Two-electron density-matrix bounds for HPC⁻ with P–H at 3 Å, (9e, 7o)

The model geometry is Cs, with these bond lengths in Å: C–P 1.68; P–H 1.49. Angle: H–P–C 105°. From there P–H is set to 3 Å, the pieces moving rigidly. H is the Coulomb Hamiltonian of 9 electrons in the 7 natural orbitals of a ²A′ CASSCF/cc-pVDZ solution, with 7 inner orbitals (6 a′, 1 a″) kept full. This finite model is defined by its integrals in double precision, and its lower bounds say nothing about the continuum.

Orbitals (Cs labels; main atomic weights):
1 (a′): on P; P 3s 55%, P 3p 26%
2 (a′): on C; C 2s 69%, C 2p 16%
3 (a′): in-plane π(C–P); P 3p 62%, C 2p 35%
4 (a″): π(C–P); P 3p 63%, C 2p 36%
5 (a′): H 1s
6 (a″): π*(C–P); C 2p 62%, P 3p 37%
7 (a′): in-plane π*(C–P); C 2p 61%, P 3p 37%

The determinant Φ with occupations |2222100⟩ and unpaired spins up lies at −379.0057 hartree. E is H's lowest doublet eigenvalue, in millihartree (mEh) from there, and −E will be called the correlation energy. How closely does each positivity condition bound E, and what does it forbid?

Energy bounds are rounded outwards (lower ones down, upper ones up). The gaps and percentages that follow come from the printed numbers, and are rounded down where marked ≥.

⟨H⟩ is linear in the one- and two-electron density matrices (the moments), so its minimum under conditions that every state obeys is a lower bound, here certified in interval arithmetic. The minimizing moments are called the optimum. With annihilators a, occupations n = a†a and their total N, ⟨B†B⟩ ≥ 0 for any linear combination B of monomials aa (D), a†a† (Q) or a†a (G). For aaa (T1) or a†aa (T2), the three-electron terms cancel in ⟨B†B + BB†⟩ ≥ 0. With S_z = S = 1/2, the sum rules are ⟨X(N↑ − 5)⟩ = ⟨X(N↓ − 4)⟩ = ⟨XS₊⟩ = 0 for X = 1 or a†a. They fix 10 ↑↑, 20 ↑↓ and 6 ↓↓ electron pairs, and 1, 6 and 3 hole pairs. The 923 distinct moments fill blocks of these sizes.
operators | A′ | A″
D, Q, ΔS_z = 0 | 29 | 20
D, Q, ΔS_z = ±1 | 11 | 10
G, ΔS_z = 0 | 58 | 40
G, ΔS_z = ±1 | 29 | 20
T1, ΔS_z = ±1/2 | 75 | 72
T1, ΔS_z = ±3/2 | 15 | 20
T2, ΔS_z = ±1/2 | 260 | 230
T2, ΔS_z = ±3/2 | 75 | 72

H couples Φ by V = 162 mEh to a function with occupations |2211111⟩ that lies Δ = 675 above it, so those two alone reach about Δ/2 − √(V² + Δ²/4) = −37. Full CI (250 ²A′ functions) gives a state Ψ with the leading weights |2222100⟩ 0.903, |2211111⟩ 0.031, |2220120⟩ 0.024, |2202102⟩ 0.022, |2022120⟩ 0.0042, |2022102⟩ 0.0041 and occupations 1.996, 1.981, 1.914, 1.912, 0.999, 0.099, 0.099. Ψ proves E ≤ −77.140 and is numerically exact, so a lower bound's gap to that is its own slack. Among cheaper upper bounds, CISD (72 functions) gives −71.1, CISDT (175 functions) gives −74.4 and CISDTQ (239 functions) gives −77.137, with excitations counted by orbital occupations.

In the ladder, Pauli caps each spin orbital at one electron. An eigenvalue is the least value of a condition's mean square over B with coefficients of norm 1, and the last column has those below −10⁻⁵ of the next two conditions, at each optimum.
conditions | E ≥ | gap | gap over −E | seconds | eigenvalues
D | −4538 | 4460.86 | 5783% | 0.3 | Q −3.5, G −16
D+Pauli | −3099 | 3021.86 | 3917% | 0.3 | Q −1.0, G −6.1
DQ | −364 | 286.86 | 372% | 0.3 | G −1.2, T1 −0.40
DG | −113.4 | 36.26 | 47% | 0.5 | Q −0.093, T1 −0.064
DQG | −83.60 | 6.46 | 8.4% | 0.5 | T1 −0.010, T2 −0.015
DQG+T1 | −81.47 | 4.33 | 5.6% | 0.9 | T2 −0.0055
DQG+T2 | −78.273 | 1.133 | 1.5% | 6.5 | –
DQG+T1+T2 | −78.273 | 1.133 | 1.5% | 7.5 | –

D alone lets orbital 2 [on C] hold 4.45 electrons, and Pauli closes 32% of the D gap.

The D+Pauli optimum violates Q, for example on orbitals 1 [on P] and 5 [H 1s]. For B = a†₁↑a†₅↑, B†B = (1−n₁↑)(1−n₅↑) = 1 − n₁↑ − n₅↑ + n₁↑n₅↑ has the rounded mean 0.000 in Ψ, but −0.901 in that optimum. In all, Q closes 91% of the D+Pauli gap. Imposing this inequality alone gives E ≥ −3032, or 2.4% of the gain from Q. All of Q on these 2 orbitals gives E ≥ −2891, or 7.6% of that gain.

The DQ optimum violates G, for example on orbitals 4 [π(C–P)], 5 [H 1s] and 6 [π*(C–P)]. Take B₁ = a†₅↑a₄↓ and B₂ = a†₅↑a₆↓.
rounded mean of | Ψ | DQ
B₁†B₁ = n₄↓(1−n₅↑) = n₄↓ − n₄↓n₅↑ | 0.002 | 0.142
B₂†B₂ = (1−n₅↑)n₆↓ = n₆↓ − n₅↑n₆↓ | 0.001 | −0.022
B₁†B₂ = (1 − n₅↑)a†₄↓a₆↓ | 0.000 | −0.133
The last column's −0.022 for B₂ is already impossible, and the cross term makes it worse. For B = B₁ + B₂, ⟨B†B⟩ = 0.142 − 0.022 − 2×0.133 = −0.146, against 0.003 in Ψ. In all, G closes 98% of the DQ gap. Imposing this 2×2 block alone gains next to nothing. All of G on these 3 orbitals gives E ≥ −350, or 5.0% of the gain from G.

The DG optimum violates Q, for example on orbitals 4 [π(C–P)] and 6 [π*(C–P)]. Take B₁ = a†₆↑a†₆↓ and B₂ = a†₄↑a†₄↓.
rounded mean of | Ψ | DG
B₁†B₁ = (1−n₆↑)(1−n₆↓) = 1 − n₆↑ − n₆↓ + n₆↑n₆↓ | 0.934 | 0.898
B₂†B₂ = (1−n₄↑)(1−n₄↓) = 1 − n₄↑ − n₄↓ + n₄↑n₄↓ | 0.027 | 0.017
B₁†B₂ = a₆↓a₆↑a†₄↑a†₄↓ = a†₄↑a†₄↓a₆↓a₆↑ | −0.154 | −0.194
In the last column the cross term's size exceeds the Cauchy–Schwarz limit √(0.898×0.017) = 0.124. For B = B₁ + 4B₂, ⟨B†B⟩ = 0.898 + 16×0.017 − 8×0.194 = −0.382, against 0.134 in Ψ. In all, Q closes 82% of the DG gap. Imposing this 2×2 block alone gives E ≥ −113.1, or 1.0% of the gain from Q. All of Q on these 2 orbitals gives E ≥ −113.0, or 1.3% of that gain.

The DQG optimum violates T1, for example on orbitals 2 [on C], 3 [in-plane π(C–P)] and 7 [in-plane π*(C–P)]. Take B₁ = a₃↓a₂↓a₂↑ and B₂ = a₇↓a₇↑a₃↓ (braces are anticommutators).
rounded mean of | Ψ | DQG
{B₁†, B₁} = n₂↑n₂↓n₃↓ + (1−n₂↑)(1−n₂↓)(1−n₃↓) = 1 − n₂↑ − n₂↓ − n₃↓ + n₂↑n₂↓ + n₂↑n₃↓ + n₂↓n₃↓ | 0.947 | 0.950
{B₂†, B₂} = n₃↓n₇↑n₇↓ + (1−n₃↓)(1−n₇↑)(1−n₇↓) | 0.006 | 0.002
{B₁†, B₂} = [n₃↓ + (1−n₃↓)]a†₂↑a†₂↓a₇↓a₇↑ = a†₂↑a†₂↓a₇↓a₇↑ | −0.064 | −0.077
In the last column the cross term's size exceeds the Cauchy–Schwarz limit √(0.950×0.002) = 0.044. For B = B₁ + 9B₂, ⟨B†B + BB†⟩ = 0.950 + 81×0.002 − 18×0.077 = −0.274, against 0.281 in Ψ. In all, T1 closes 33% of the DQG gap. Imposing this 2×2 block alone gives E ≥ −83.57, or 1.4% of the gain from T1. All of T1 on these 3 orbitals gives E ≥ −83.51, or 4.2% of that gain.

The DQG optimum violates T2, for example on orbitals 4 [π(C–P)], 6 [π*(C–P)] and 7 [in-plane π*(C–P)]. Take B₁ = a†₇↑a₆↓a₄↑ and B₂ = a†₇↓a₆↓a₄↓.
rounded mean of | Ψ | DQG
{B₁†, B₁} = n₄↑n₆↓(1−n₇↑) + (1−n₄↑)(1−n₆↓)n₇↑ = n₇↑ + n₄↑n₆↓ − n₄↑n₇↑ − n₆↓n₇↑ | 0.015 | 0.003
{B₂†, B₂} = n₄↓n₆↓(1−n₇↓) + (1−n₄↓)(1−n₆↓)n₇↓ | 0.008 | 0.003
{B₁†, B₂} = −[n₆↓ + (1−n₆↓)]a†₄↑a†₇↓a₇↑a₄↓ = −a†₄↑a†₇↓a₇↑a₄↓ | −0.005 | −0.008
In the last column the cross term's size exceeds the Cauchy–Schwarz limit √(0.003×0.003) = 0.003. For B = B₁ + B₂, ⟨B†B + BB†⟩ = 0.003 + 0.003 − 2×0.008 = −0.010, against 0.013 in Ψ. In all, T2 closes 82% of the DQG gap. Imposing this 2×2 block alone gives E ≥ −83.48, or 2.3% of the gain from T2. All of T2 on these 3 orbitals gives E ≥ −83.37, or 4.3% of that gain.

The DQG+T1 optimum violates T2, for example on orbitals 3 [in-plane π(C–P)], 4 [π(C–P)] and 6 [π*(C–P)]. Take B₁ = a†₃↑a₄↓a₃↓ and B₂ = a†₆↑a₆↓a₄↓.
rounded mean of | Ψ | DQG+T1
{B₁†, B₁} = (1−n₃↑)n₃↓n₄↓ + n₃↑(1−n₃↓)(1−n₄↓) = n₃↑ − n₃↑n₃↓ − n₃↑n₄↓ + n₃↓n₄↓ | 0.0097 | 0.0103
{B₂†, B₂} = n₄↓(1−n₆↑)n₆↓ + (1−n₄↓)n₆↑(1−n₆↓) | 0.0029 | 0.0029
{B₁†, B₂} = −[n₄↓ + (1−n₄↓)]a†₃↓a†₆↑a₆↓a₃↑ = −a†₃↓a†₆↑a₆↓a₃↑ | −0.0048 | −0.0072
In the last column the cross term's size exceeds the Cauchy–Schwarz limit √(0.0103×0.0029) = 0.0055. For B = B₁ + 2B₂, ⟨B†B + BB†⟩ = 0.0103 + 4×0.0029 − 4×0.0072 = −0.0069, against 0.0021 in Ψ. In all, T2 closes 74% of the DQG+T1 gap. Imposing this 2×2 block alone gives E ≥ −81.45, or 0.6% of the gain from T2. All of T2 on these 3 orbitals gives E ≥ −81.43, or 1.3% of that gain.

The optima's moments, here and above, are uncertified. In this selection, n with no arrow counts both spins, and S is an orbital's spin.
rounded mean of | Ψ | DQG+T1+T2 | DQG+T1 | DQG | DQ
n₁ | 1.996 | 1.996 | 1.993 | 1.992 | 1.930
n₂ | 1.981 | 1.981 | 1.978 | 1.972 | 1.608
n₃ | 1.914 | 1.909 | 1.901 | 1.900 | 1.566
n₄ | 1.912 | 1.908 | 1.900 | 1.899 | 1.504
n₅ | 0.999 | 0.999 | 1.001 | 1.004 | 1.204
n₆ | 0.099 | 0.104 | 0.114 | 0.116 | 0.582
n₇ | 0.099 | 0.104 | 0.114 | 0.116 | 0.607
a†₆↑a†₆↓a₄↓a₄↑ | −0.154 | −0.157 | −0.164 | −0.167 | −0.311
a†₇↑a†₇↓a₃↓a₃↑ | −0.148 | −0.151 | −0.157 | −0.158 | −0.292
a†₆↑a†₆↓a₂↓a₂↑ | −0.064 | −0.064 | −0.069 | −0.078 | −0.078
S₄·S₆ | −0.021 | −0.020 | −0.023 | −0.021 | −0.014
S₃·S₇ | −0.020 | −0.020 | −0.022 | −0.020 | −0.004

So −78.273 ≤ E ≤ −77.140. CISD provably holds at least 71.1/83.60 ≥ 85.0% of the correlation energy by DQG, and 71.1/78.273 ≥ 90.8% by DQG+T1+T2.